A random-field ferromagnet on the triangular lattice, repeating every 16 sites

The infinite triangular lattice consists of the integer points (x, y), with metric R² = x² + xy + y². Spins σ = ±1 have H = −Σ J σσ′ − Σ η σ, with bonds on the pairs at R² = 1. The couplings have periods (4,0) and (0,4). Counting x from 0 along each row, the rows y = 0 to 3 of a cell are abcd, efgh, ijkl, mnop. Two letters name a bond, which may cross into the next cell. Unless listed, J = 1 and η = 0.

Sample 1: η = 4 on k; η = −6 on a, c, e, j; η = 6 on l.
Sample 2: η = −1 on c, o; η = 1 on e, n; η = 3 on k; η = −5 on h, m; η = 6 on i.
Sample 3: η = 1 on a; η = −2 on m; η = 2 on c, d; η = −4 on f, n; η = 4 on i; η = −5 on p; η = −6 on k; η = 6 on b.
Sample 4: η = −1 on a, e, g; η = −2 on f; η = 2 on c, m; η = −3 on i; η = 3 on h, o; η = −5 on d, l; η = 5 on k; η = −6 on b; η = 6 on j.

Bound each sample's ground-state energy per cell, E₀, over all configurations of the infinite lattice.

Per cell, E = −S + 2W, where S is the sum of the strengths |J| and |η|, and W is that sum over the broken (positive) terms. A path of bonds between opposite fields, written [a…b], must break a bond or an end's field. If such paths are weighted so that those through each term add to at most its strength, their total weight is at most W. Those tried here repeat no letter and have at most 6 terms.

Sample 1 has S = 82. Its shortest candidates have 3 terms ([el], [jk]), and the best weights give W ≥ 2. Breaking el, jk in every cell would pay for these, but gives [ank] no break. Allowing up to 4, 5 terms (18, 100 candidates) gives 9, 10.
The certificate puts weight 1 on [el], [ank], [ahk], [col], [cpl], [eil], [ehl], [jgk], [jkl], [cbok]. So E₀ ≥ −82 + 2·10 = −62.
Setting σ = −1 on the whole cell breaks k, l (a single letter is a field), so W = 10 and E₀ = −62. The shortest paths proved 20% of W.

Sample 2 has S = 71. Its shortest candidates have 3 terms ([eh], [hk], [im], [ko], [mn], [no]), and the best weights give W ≥ 5. Breaking eh, hk, im, mn, o in every cell would pay for these, but gives [cgk] no break. Allowing up to 4 terms (38 candidates) gives 11.
The certificate puts weight 1 on [hk], [im], [ko], [mn], [cfi], [eam], [hli], [hei], [hgk], [ipm], [ijm]. So E₀ ≥ −71 + 2·11 = −49.
Setting σ = −1 on the whole cell breaks e, i, k, n, so W = 11 and E₀ = −49. The shortest paths proved 45% of W.

Sample 3 has S = 84. Its shortest candidates have 3 terms ([am], [an], [bf], [bn], [cf], [cp], [dm], [dp], [fi], [im], [ip]), and the best weights give W ≥ 10. Breaking bf, bn, cf, cp, dm, dp, fi, im, ip, a in every cell would pay for these, but gives [bok] no break. Allowing up to 4 terms (61 candidates) gives 15.
The certificate puts weight 1 on [an], [bf], [bn], [cp], [dp], [dm], [fi], [ip], [bop], [bef], [bcf], [bam], [cgk], [ijn], [ilk]. So E₀ ≥ −84 + 2·15 = −54.
Setting σ = −1 on the whole cell breaks a, b, c, d, i, so W = 15 and E₀ = −54. The shortest paths proved 67% of W.

Sample 4 has S = 93. Its shortest candidates have 3 terms ([ah], [am], [bc], [bo], [cd], [cf], [cg], [dh], [dm], [eh], [fj], [gh], [gj], [gk], [hl], [ij], [im], [kl], [lo]), and the best weights give W ≥ 13. Breaking bo, fj, ij, kl, lo, c, g, h, m in every cell would pay for these, but gives [amj] no break. Allowing up to 4 terms (115 candidates) gives 20.
The certificate puts weight 1 on [bc], [cd], [dh], [dm], [fj], [gk], [hl], [ij], [kl], [lo], [anj], [bnk], [bok], [bah], [dgj], [dam], [ehk], [fco], [imj], [lpo]. So E₀ ≥ −93 + 2·20 = −53.
Setting σ = +1 only on j, k breaks fj, gj, gk, hk, ij, jm, jn, kl, kn, ko, c, h, m, o, so W = 20 and E₀ = −53. The shortest paths proved 65% of W. A ground state can break terms with spare strength only at zero density, and here these are ae, be, bf, cg, cp, dp, ef, ei, el, fg, fi, gh, il, ip, jk, mn, mp, no, b, i, j, l.

All this took 0.2 s, with the cell's paths already listed.